Two-electron density-matrix bounds for dithioglyoxal (SCHCHS) with C–S at 1.9 Å, (12e, 11o)

The model geometry is planar C2h, with these bond lengths in Å: C1–S1, C2–S2 1.62; C1–C2 1.46; C1–H1, C2–H2 1.10. Angles: S1–C1–C2 123°, H1–C1–C2 115°. Dihedral: S1–C1–C2–S2 180°. From there C1–S1 and C2–S2 are set to 1.9 Å, the pieces moving rigidly. H is the Coulomb Hamiltonian of 12 electrons in the 11 natural orbitals of a ¹Ag CASSCF/6-31G solution, with 17 inner orbitals (7 ag, 2 bg, 1 au, 7 bu) kept full. This finite model is defined by its integrals in double precision, and its lower bounds say nothing about the continuum.

Orbitals (C2h labels; main atomic weights):
1 (au): nonbonding π; S 3p 98%
2 (ag): σ(C1–C2); C 2p 63%, C 2s 31%
3 (bu): σ(C–S); S 3p 47%, C 2p 36%
4 (ag): σ(C–S); S 3p 58%, C 2p 35%
5 (au): π(C1–C2); C 2p 98%
6 (bu): nonbonding; S 3p 99%
7 (ag): nonbonding; S 3p 98%
8 (bg): π*(C1–C2); C 2p 96%
9 (bu): σ*(C–S, C–C); S 3p 47%, C 2s 27%
10 (ag): σ*(C–S); C 2p 40%, S 3p 37%
11 (bu): σ*(C1–C2); C 2p 73%, C 2s 21%

The determinant Φ with occupations |22222200000⟩ lies at −871.5585 hartree. E is H's lowest singlet eigenvalue, in millihartree (mEh) from there, and −E will be called the correlation energy. How closely does each positivity condition bound E, and what does it forbid?

Energy bounds are rounded outwards (lower ones down, upper ones up). The gaps and percentages that follow come from the printed numbers, and are rounded down where marked ≥.

⟨H⟩ is linear in the one- and two-electron density matrices (the moments), so its minimum under conditions that every state obeys is a lower bound, here certified in interval arithmetic. The minimizing moments are called the optimum. With annihilators a, occupations n = a†a and their total N, ⟨B†B⟩ ≥ 0 for any linear combination B of monomials aa (D), a†a† (Q) or a†a (G). For aaa (T1) or a†aa (T2), the three-electron terms cancel in ⟨B†B + BB†⟩ ≥ 0. The moments are spin-invariant, and obey the sum rules ⟨X(N − 12)⟩ = ⟨XS_z⟩ = 0 for X = 1 or a†a. So the 12 electrons form 21 singlet and 45 triplet pairs, and the 10 holes 15 and 30. The 1,069 distinct moments fill blocks of these sizes.
operators | Ag | Bg | Au | Bu
D, Q, spin 0 | 24 | 12 | 12 | 18
D, Q, spin 1 | 13 | 12 | 12 | 18
G, spin 0 | 37 | 24 | 24 | 36
G, spin 1 | 37 | 24 | 24 | 36
T1, spin 1/2 | 120 | 100 | 100 | 120
T1, spin 3/2 | 40 | 45 | 40 | 40
T2, spin 1/2 | 364 | 301 | 302 | 364
T2, spin 3/2 | 160 | 145 | 140 | 160

H couples Φ by V = 181 mEh to a function with occupations |22222020000⟩ that lies Δ = 8 above it, so those two alone reach about Δ/2 − √(V² + Δ²/4) = −177. Full CI (15,472 ¹Ag functions) gives a state Ψ with the leading weights |22222200000⟩ 0.455, |22222020000⟩ 0.431, |22220202000⟩ 0.022, |22220022000⟩ 0.021, |22112200110⟩ 0.0071, |22112020110⟩ 0.0068 and occupations 1.998, 1.973, 1.957, 1.953, 1.884, 1.027, 0.974, 0.118, 0.049, 0.042, 0.025. With such a weight, Φ may lie well above the Hartree–Fock determinant, which would make relative gaps look smaller. Ψ proves E ≤ −307.505 and is numerically exact, so a lower bound's gap to that is its own slack. Among cheaper upper bounds, CISD (142 functions) gives −242, CISDT (894 functions) gives −244 and CISDTQ (3,472 functions) gives −302.1.

In the ladder, Pauli caps each spin orbital at one electron. An eigenvalue is the least value of a condition's mean square over B with coefficients of norm 1, and the last column has those below −10⁻⁵ of the next two conditions, at each optimum.
conditions | E ≥ | gap | gap over −E | seconds | eigenvalues
D | −9075 | 8767.495 | 2851% | 1.1 | Q −4.7, G −28
D+Pauli | −7024 | 6716.495 | 2184% | 1.1 | Q −1.0, G −8.2
DQ | −3047 | 2739.495 | 891% | 1.4 | G −4.0, T1 −0.50
DG | −361.9 | 54.395 | 18% | 1.6 | Q −0.35, T1 −0.35
DQG | −333.2 | 25.695 | 8.4% | 1.8 | T1 −0.016, T2 −0.024
DQG+T1 | −319.46 | 11.955 | 3.9% | 5.5 | T2 −0.0087
DQG+T2 | −308.902 | 1.397 | 0.45% | 44 | T1 −0.00016
DQG+T1+T2 | −308.895 | 1.390 | 0.45% | 49 | –

D alone lets orbital 3 [σ(C–S)] hold 5.64 electrons, and Pauli closes 23% of the D gap.

The D+Pauli optimum violates Q, for example on orbitals 2 [σ(C1–C2)] and 3 [σ(C–S)]. For B = a†₂↑a†₃↑, B†B = (1−n₂↑)(1−n₃↑) = 1 − n₂↑ − n₃↑ + n₂↑n₃↑ has the mean 0.001 in Ψ, but −0.924 in that optimum. In all, Q closes 59% of the D+Pauli gap. Imposing this inequality alone gives E ≥ −6987, or 0.9% of the gain from Q. All of Q on these 2 orbitals gives E ≥ −6819, or 5.2% of that gain.

The DQ optimum violates G, for example on orbitals 2 [σ(C1–C2)] and 6 [nonbonding]. For B = a†₂↑a₆↑, B†B = (1−n₂↑)n₆↑ = n₆↑ − n₂↑n₆↑ has the mean 0.007 in Ψ, but −1.393 in that optimum. In all, G closes 99.1% of the DQ gap. Imposing this inequality alone gives E ≥ −3043, or 0.1% of the gain from G. All of G on these 2 orbitals gives E ≥ −3042, or 0.2% of that gain.

The DG optimum violates Q, for example on orbitals 6, 7 [nonbonding]. For B = a†₆↑a†₇↓, B†B = (1−n₆↑)(1−n₇↓) = 1 − n₆↑ − n₇↓ + n₆↑n₇↓ has the mean 0.001 in Ψ, but −0.085 in that optimum. In all, Q closes 53% of the DG gap. Imposing this inequality alone gives E ≥ −357.6, or 15% of the gain from Q. All of Q on these 2 orbitals gives E ≥ −349.7, or 43% of that gain.

The DQG optimum violates T1, for example on orbitals 5 [π(C1–C2)] and 8 [π*(C1–C2)]. For B = a₈↑a₅↓a₅↑ (braces are anticommutators), {B†, B} = n₅↑n₅↓n₈↑ + (1−n₅↑)(1−n₅↓)(1−n₈↑) = 1 − n₅↑ − n₅↓ − n₈↑ + n₅↑n₅↓ + n₅↑n₈↑ + n₅↓n₈↑ has the mean 0.002 in Ψ, but −0.008 in that optimum. In all, T1 closes 53% of the DQG gap. Imposing this inequality alone gains next to nothing. All of T1 on these 2 orbitals gains next to nothing.

The DQG optimum violates T2, for example on orbitals 3, 4 [σ(C–S)], 5 [π(C1–C2)], 9 [σ*(C–S, C–C)] and 10 [σ*(C–S)]. Take B₁ = a†₅↓a₁₀↓a₄↑ and B₂ = a†₅↓a₉↓a₃↑.
rounded mean of | Ψ | DQG
{B₁†, B₁} = n₄↑(1−n₅↓)n₁₀↓ + (1−n₄↑)n₅↓(1−n₁₀↓) = n₅↓ − n₄↑n₅↓ + n₄↑n₁₀↓ − n₅↓n₁₀↓ | 0.015 | 0.012
{B₂†, B₂} = n₃↑(1−n₅↓)n₉↓ + (1−n₃↑)n₅↓(1−n₉↓) | 0.013 | 0.003
{B₁†, B₂} = [(1−n₅↓) + n₅↓]a†₄↑a†₁₀↓a₉↓a₃↑ = a†₄↑a†₁₀↓a₉↓a₃↑ | 0.010 | 0.012
In the last column the cross term's size exceeds the Cauchy–Schwarz limit √(0.012×0.003) = 0.006. For B = B₁ − B₂, ⟨B†B + BB†⟩ = 0.012 + 0.003 − 2×0.012 = −0.009, against 0.008 in Ψ. In all, T2 closes 95% of the DQG gap. Imposing this 2×2 block alone gains next to nothing. All of T2 on these 5 orbitals gives E ≥ −332.7, or 2.1% of the gain from T2.

The DQG+T1 optimum violates T2, for example on orbitals 1 [nonbonding π], 3, 4 [σ(C–S)], 5 [π(C1–C2)], 8 [π*(C1–C2)], 9 [σ*(C–S, C–C)] and 10 [σ*(C–S)]. Take B₁ = a†₁₀↓a₈↑a₃↑, B₂ = a†₉↓a₈↑a₄↑, B₃ = a†₈↓a₈↑a₅↑ and B₄ = a†₁↓a₅↑a₁↑, with {B₁†, B₄} = {B₂†, B₄} = 0.
rounded mean of | Ψ | DQG+T1
{B₁†, B₁} = n₃↑n₈↑(1−n₁₀↓) + (1−n₃↑)(1−n₈↑)n₁₀↓ = n₁₀↓ + n₃↑n₈↑ − n₃↑n₁₀↓ − n₈↑n₁₀↓ | 0.061905 | 0.064513
{B₂†, B₂} = n₄↑n₈↑(1−n₉↓) + (1−n₄↑)(1−n₈↑)n₉↓ | 0.062932 | 0.062811
{B₃†, B₃} = n₅↑n₈↑(1−n₈↓) + (1−n₅↑)(1−n₈↑)n₈↓ | 0.006816 | 0.009277
{B₄†, B₄} = n₁↑(1−n₁↓)n₅↑ + (1−n₁↑)n₁↓(1−n₅↑) | 0.000784 | 0.002400
{B₁†, B₂} = −[n₈↑ + (1−n₈↑)]a†₃↑a†₉↓a₁₀↓a₄↑ = −a†₃↑a†₉↓a₁₀↓a₄↑ | −0.009859 | −0.007851
{B₁†, B₃} = −[n₈↑ + (1−n₈↑)]a†₃↑a†₈↓a₁₀↓a₅↑ = −a†₃↑a†₈↓a₁₀↓a₅↑ | −0.010532 | −0.014891
{B₂†, B₃} = −[n₈↑ + (1−n₈↑)]a†₄↑a†₈↓a₉↓a₅↑ = −a†₄↑a†₈↓a₉↓a₅↑ | 0.009955 | 0.010890
{B₃†, B₄} = −[n₅↑ + (1−n₅↑)]a†₁↓a†₈↑a₈↓a₁↑ = −a†₁↓a†₈↑a₈↓a₁↑ | 0.000610 | 0.003348
For B = 3B₁ − 2B₂ + 13B₃ − 18B₄, the last column gives ⟨B†B + BB†⟩ = 9×0.064513 + 4×0.062811 + 169×0.009277 + 324×0.002400 + 12×0.007851 − 78×0.014891 − 52×0.010890 − 468×0.003348 = −0.023156, against 0.708465 in Ψ. In all, T2 closes 88% of the DQG+T1 gap. Imposing this 4×4 block alone gains next to nothing. All of T2 on these 7 orbitals gives E ≥ −319.23, or 2.2% of the gain from T2.

The optima's moments, here and above, are uncertified. In this selection, n with no arrow counts both spins, and S is an orbital's spin.
rounded mean of | Ψ | DQG+T1+T2 | DQG+T1 | DQG | DQ
n₁ | 1.998 | 1.996 | 1.982 | 1.962 | 1.984
n₂ | 1.973 | 1.972 | 1.969 | 1.966 | 1.005
n₃ | 1.957 | 1.956 | 1.951 | 1.944 | 1.002
n₄ | 1.953 | 1.952 | 1.939 | 1.938 | 1.003
n₅ | 1.884 | 1.880 | 1.853 | 1.811 | 1.008
n₆ | 1.027 | 1.031 | 1.064 | 1.092 | 1.001
n₇ | 0.974 | 0.973 | 0.983 | 0.999 | 1.001
n₈ | 0.118 | 0.120 | 0.124 | 0.133 | 0.999
n₉ | 0.049 | 0.051 | 0.062 | 0.068 | 1.000
n₁₀ | 0.042 | 0.043 | 0.047 | 0.055 | 1.000
n₁₁ | 0.025 | 0.026 | 0.027 | 0.031 | 0.998
a†₇↑a†₇↓a₆↓a₆↑ | −0.497 | −0.494 | −0.482 | −0.464 | 0.036
a†₈↑a†₈↓a₅↓a₅↑ | −0.207 | −0.207 | −0.206 | −0.208 | −0.035
a†₉↑a†₉↓a₃↓a₃↑ | −0.066 | −0.066 | −0.075 | −0.075 | 0.042
S₃·S₄ | −0.011 | −0.011 | −0.009 | −0.010 | 0.712
S₉·S₁₀ | −0.011 | −0.011 | −0.009 | −0.011 | 0.292

So −308.895 ≤ E ≤ −307.505. CISD provably holds at least 242/333.2 ≥ 72.6% of the correlation energy by DQG, and 242/308.895 ≥ 78.3% by DQG+T1+T2.